Ground-state bootstrap of a Hénon–Heiles potential with quartic confinement

On the whole of ℝ², with ħ = 1, H = ½(p_x² + p_y²) + V and
  V = 0.5(x² + y²) + 2(x²y − y³/3) + 0.5(x⁴ + y⁴).
Bound the ground energy E₀ on both sides.

Bounds, including derived ones, are rounded outwards (lower ones down, upper ones up). Widths and growth factors come from the printed numbers, and keep two significant digits.

Expanded, V = 0.5x⁴ + 0.5y⁴ + 2x²y − (2/3)y³ + 0.5x² + 0.5y². The ground state is invariant under x → −x. The partial derivatives of V are
  V_x = 2x³ + 4xy + x
  V_y = 2y³ + 2x² − 2y² + y
Stationarity, ⟨[H, O]⟩ = 0, gives
  O = xp_x: ⟨p_x²⟩ = 2⟨x⁴⟩ + 4⟨x²y⟩ + ⟨x²⟩
  O = yp_y: ⟨p_y²⟩ = 2⟨y⁴⟩ + 2⟨x²y⟩ − 2⟨y³⟩ + ⟨y²⟩
  O = p_y: 2⟨y³⟩ + 2⟨x²⟩ − 2⟨y²⟩ + ⟨y⟩ = 0
So E₀ = ⟨ε⟩, with ε = 1.5x⁴ + 1.5y⁴ + 5x²y − (5/3)y³ + x² + y².

Every state has ⟨O†O⟩ ≥ 0, and the ground state also has ⟨O†[H, O]⟩ ≥ 0, as O cannot lower its energy. For O = ∂_x + W, with a polynomial W, these are ⟨P⟩ ≥ 0 and ⟨N⟩ ≥ 0, where
  P = xV_x + W² − W_x, N = ½V_xx − 2WV_x + 0.5|∇W|², and likewise in the other variables.

From below:
  O = ∂_x + 1.3x + 0.6xy: P₁ = 2x⁴ + 0.36x²y² + 5.56x²y + 2.69x² − 0.6y − 1.3
  O = ∂_y − 0.2 + 1.3y + 0.9x² − 0.5y²: P₂ = 0.81x⁴ − 0.9x²y² + 2.25y⁴ + 4.34x²y − 3.3y³ − 0.36x² + 2.89y² + 0.48y − 1.26
  ε − 0.5P₁ − 0.5P₂ = 0.095x⁴ + 0.27x²y² + 0.375y⁴ + 0.05x²y − (1/60)y³ − 0.165x² − 0.445y² + 0.06y + 1.28
This equals 1.1 + vᵀGv, where the positive pivots of G's Gaussian elimination show that it is a sum of squares:
  v = (y², x², y, 1), G = [0.375, 0.135, −1/120, −0.25; 0.135, 0.095, 0.025, −0.0825; −1/120, 0.025, 0.055, 0.03; −0.25, −0.0825, 0.03, 0.18], pivots ≈ 0.38, 0.046, 0.038, 0.0017
Hence E₀ ≥ 1.1.

From above:
  O = ∂_x + 2.8x: N₃ = −11.2x⁴ − 22.4x²y − 2.6x² + 2y + 4.42
  O = ∂_y + 3y: N₄ = −12y⁴ − 12x²y + 12y³ − 3y² − 2y + 5
  −ε − 0.16N₃ − 0.14N₄ − 0.09V_y = 0.292x⁴ + 0.18y⁴ + 0.264x²y − (29/150)y³ − 0.764x² − 0.4y² − 0.13y − 1.4072
This equals −2.4 + vᵀGv:
  v = (y², x², y, 1), G = [0.18, 0, −29/300, −0.27; 0, 0.292, 0.132, −0.382; −29/300, 0.132, 0.14, −0.065; −0.27, −0.382, −0.065, 0.9928], pivots ≈ 0.18, 0.29, 0.028, 0.039
Hence E₀ ≤ 2.4.

Give weight 1 to x and y and weight 2 to each momentum. Both conditions, for all O up to a total weight, and stationarity, for products of two such O, form a semidefinite program in the moments. Its least and greatest ⟨H⟩ bound E₀, and its duals are checked exactly. The width between the bounds is relative to the zero-point energy, E₀ − min V ≈ 1.34.

constraints | free moments | lower | upper | width | seconds
⟨V⟩ with position moments only | 8 | −0.0001 | none | — | 0.01
weight 2, without ⟨O†[H, O]⟩ ≥ 0 | 7 | 1.15 | none | — | 0.02
weight 2 (8 operators) | 10 | 1.15 | 2.13 | 0.73 | 0.04
weight 3 (16 operators) | 20 | 1.3274 | 1.388 | 0.045 | 0.08
weight 4 (30 operators) | 30 | 1.335424 | 1.3367 | 9.5×10⁻⁴ | 0.2
weight 5 (50 operators) | 48 | 1.33547698 | 1.33547811 | 8.4×10⁻⁷ | 0.9
weight 6 (80 operators) | 65 | 1.33547711 | 1.33547713 | 1.5×10⁻⁸ | 2

Trial states give E₀ ≤ 1.382 (Hartree product) and E₀ ≤ 1.33547712 (44 oscillator states a variable). The bootstrap's upper bound passes the first at weight 4.

With constraints left out at weight 4, each bound's distance from the opposite end of the best interval, [1.33547711, 1.33547712], grows by the factor in brackets:

restriction | lower | upper
momenta appear in no product | 1.316 (×370) | 2.09 (×620)
no O above weight 2 mixes variables | 1.3341 (×26) | 1.383 (×39)
⟨O†O⟩ only without momenta | 1.14 (×3700) | 1.46 (×100)
⟨O†[H, O]⟩ ≥ 0 only to weight 3, stationarity kept | 1.3295 (×110) | 1.381 (×37)
no O of weight 4 acts on x | 1.3328 (×50) | 1.347 (×9.4)

The same constraints bound other means. The further columns are uncertified.

mean of | certified at weight 4 | a loose optimum at weight 2, without ⟨O†[H, O]⟩ ≥ 0 | Hartree product state
y | [−0.0365, −0.0348] | −0.0056 | −0.021
x² | [0.3487, 0.3502] | 0.4193 | 0.31
y² | [0.3317, 0.3334] | 0.44 | 0.31
x²y² | [0.1276, 0.1287] | 0.15 | 0.097
x⁴ | [0.3510, 0.3530] | 0.2556 | 0.27
p_x² | [0.7830, 0.7845] | 0.64 | 0.82

The loose optimum has ⟨x⁴⟩/⟨x²⟩² = 1.45, while the true ratio is in [2.862, 2.904]. O = x − 0.42xy − 0.04x³ + 0.02xy² has zero mean, ⟨O[H, O]⟩ ≤ 0.5403 and ⟨O²⟩ ≥ 0.4023, so E₁ − E₀ ≤ 1.344 (diagonalization gives 1.335). The harmonic approximation min V + ½Σω, with min V ≈ 0 and ω ≈ 1, 1, gives 1, which is provably too low.